A conformal image of the disc, of degree 7

The region is the image of |z| < 1 under f = z + z²/2 + z³/3 + 3z⁴/16 + 3z⁵/20 + z⁶/8 + z⁷/14. Bound the lowest eigenvalue λ of the continuum −∇² with a hard wall.

Bounds are rounded outwards (lower ones down, upper ones up). Gaps and percentages come from the printed bounds.

Here f′ = 1 + z + z² + 3z³/4 + 3z⁴/4 + 3z⁵/4 + z⁶/2. As (1 − z)f′ = 1 − z³/4 − z⁶/4 − z⁷/2 has a positive real part, f is close-to-convex and so one-to-one (Kaplan). Pulled back to the disc, with z = r exp(iθ), the problem is −∇²ψ = λ|f′|²ψ. The area is π(1 + 1/2 + 1/3 + 9/64 + 9/80 + 3/32 + 1/28) ≤ 2.21593π, so with j = 2.4048255…, Faber–Krahn gives λ ≥ j²/2.21593 ≥ 2.609. The trial state 1 − r² gives λ ≤ 1/(1/6 + 1/24 + 1/60 + 3/640 + 3/1120 + 3/1792 + 1/2016) ≤ 4.264. The torsion function solves −∇²w₁ = |f′|² term by term:

source | term of w₁ | ∫source×w₁/π
1 | (1 − r²)/4 | 365/1792
r² | (1 − r⁴)/16 | 0.072524
r⁴ | (1 − r⁶)/36 | 0.037808
9r⁶/16 | 9(1 − r⁸)/1024 | 0.013136
9r⁸/16 | 9(1 − r¹⁰)/1600 | 0.008948
9r¹⁰/16 | (1 − r¹²)/256 | 0.006498
r¹²/4 | (1 − r¹⁴)/784 | 0.002195
2r × cos θ | (r − r³)/4 × cos θ | 731/8960
2r³ × cos θ | (r − r⁵)/12 × cos θ | 0.042777
3r⁵/2 × cos θ | (r − r⁷)/32 × cos θ | 0.019892
9r⁷/8 × cos θ | 9(r − r⁹)/640 × cos θ | 0.010189
9r⁹/8 × cos θ | 3(r − r¹¹)/320 × cos θ | 0.007414
3r¹¹/4 × cos θ | (r − r¹³)/224 × cos θ | 0.003762
2r² × cos 2θ | (r² − r⁴)/6 × cos 2θ | 223/8064
3r⁴/2 × cos 2θ | 3(r² − r⁶)/64 × cos 2θ | 0.012845
3r⁶/2 × cos 2θ | (r² − r⁸)/40 × cos 2θ | 0.008765
9r⁸/8 × cos 2θ | 3(r² − r¹⁰)/256 × cos 2θ | 0.004780
3r¹⁰/4 × cos 2θ | 3(r² − r¹²)/560 × cos 2θ | 0.002424
3r³/2 × cos 3θ | 3(r³ − r⁵)/32 × cos 3θ | 0.008161
3r⁵/2 × cos 3θ | 3(r³ − r⁷)/80 × cos 3θ | 0.005569
3r⁷/2 × cos 3θ | (r³ − r⁹)/48 × cos 3θ | 0.004049
3r⁹/4 × cos 3θ | 3(r³ − r¹¹)/448 × cos 3θ | 0.001539
3r⁴/2 × cos 4θ | 3(r⁴ − r⁶)/40 × cos 4θ | 0.003884
3r⁶/2 × cos 4θ | (r⁴ − r⁸)/32 × cos 4θ | 0.002812
r⁸ × cos 4θ | (r⁴ − r¹⁰)/84 × cos 4θ | 0.001421
3r⁵/2 × cos 5θ | (r⁵ − r⁷)/16 × cos 5θ | 3/1792
r⁷ × cos 5θ | (r⁵ − r⁹)/56 × cos 5θ | 0.000841
r⁶ × cos 6θ | (r⁶ − r⁸)/28 × cos 6θ | 1/3136

The last column adds up to m₁ ≤ 0.59715. The disc with the same torsional rigidity πm₁ has a lower level (Kohler-Jobin), so λ ≥ j²/√(8m₁) ≥ 2.6459. Iterate −∇²wₙ₊₁ = |f′|²wₙ exactly, with mₙ = ∫|f′|²wₙ/π and m₀ = area/π. Then wₙ has the energy m₂ₙ₋₁/m₂ₙ, an upper bound, and the variance m₂ₙ₋₂/m₂ₙ − (m₂ₙ₋₁/m₂ₙ)². From below, Payne–Rayner's (∫ψ)² ≥ (4π/λ)∫ψ² gives λ²ⁿ⁺¹ ≥ 4/m₂ₙ, and Temple can use λ₂ ≥ 5.21, twice Faber–Krahn's bound (Krahn–Szegő).

n | m₂ₙ₋₁ | m₂ₙ | variance | Payne–Rayner | Temple | upper | Temple's gap/upper | time so far
1 | 0.597147 | 0.216112 | 2.62 | 2.6452 | 1.692 | 2.764 | 39% | 6 ms
2 | 0.0807448 | 0.0303253 | 0.037 | 2.6549 | 2.648 | 2.663 | 0.56% | 30 ms
3 | 0.0114000 | 0.00428631 | 0.0013 | 2.6563 | 2.65913 | 2.65964 | 0.019% | 0.1 s

The best mixtures of the first two, three and four iterates put λ in [2.6531, 2.6601], [2.659504, 2.659523] and [2.659521, 2.659522]. Against the last upper bound, Faber–Krahn is 1.9% too low, and Kohler-Jobin 0.51%.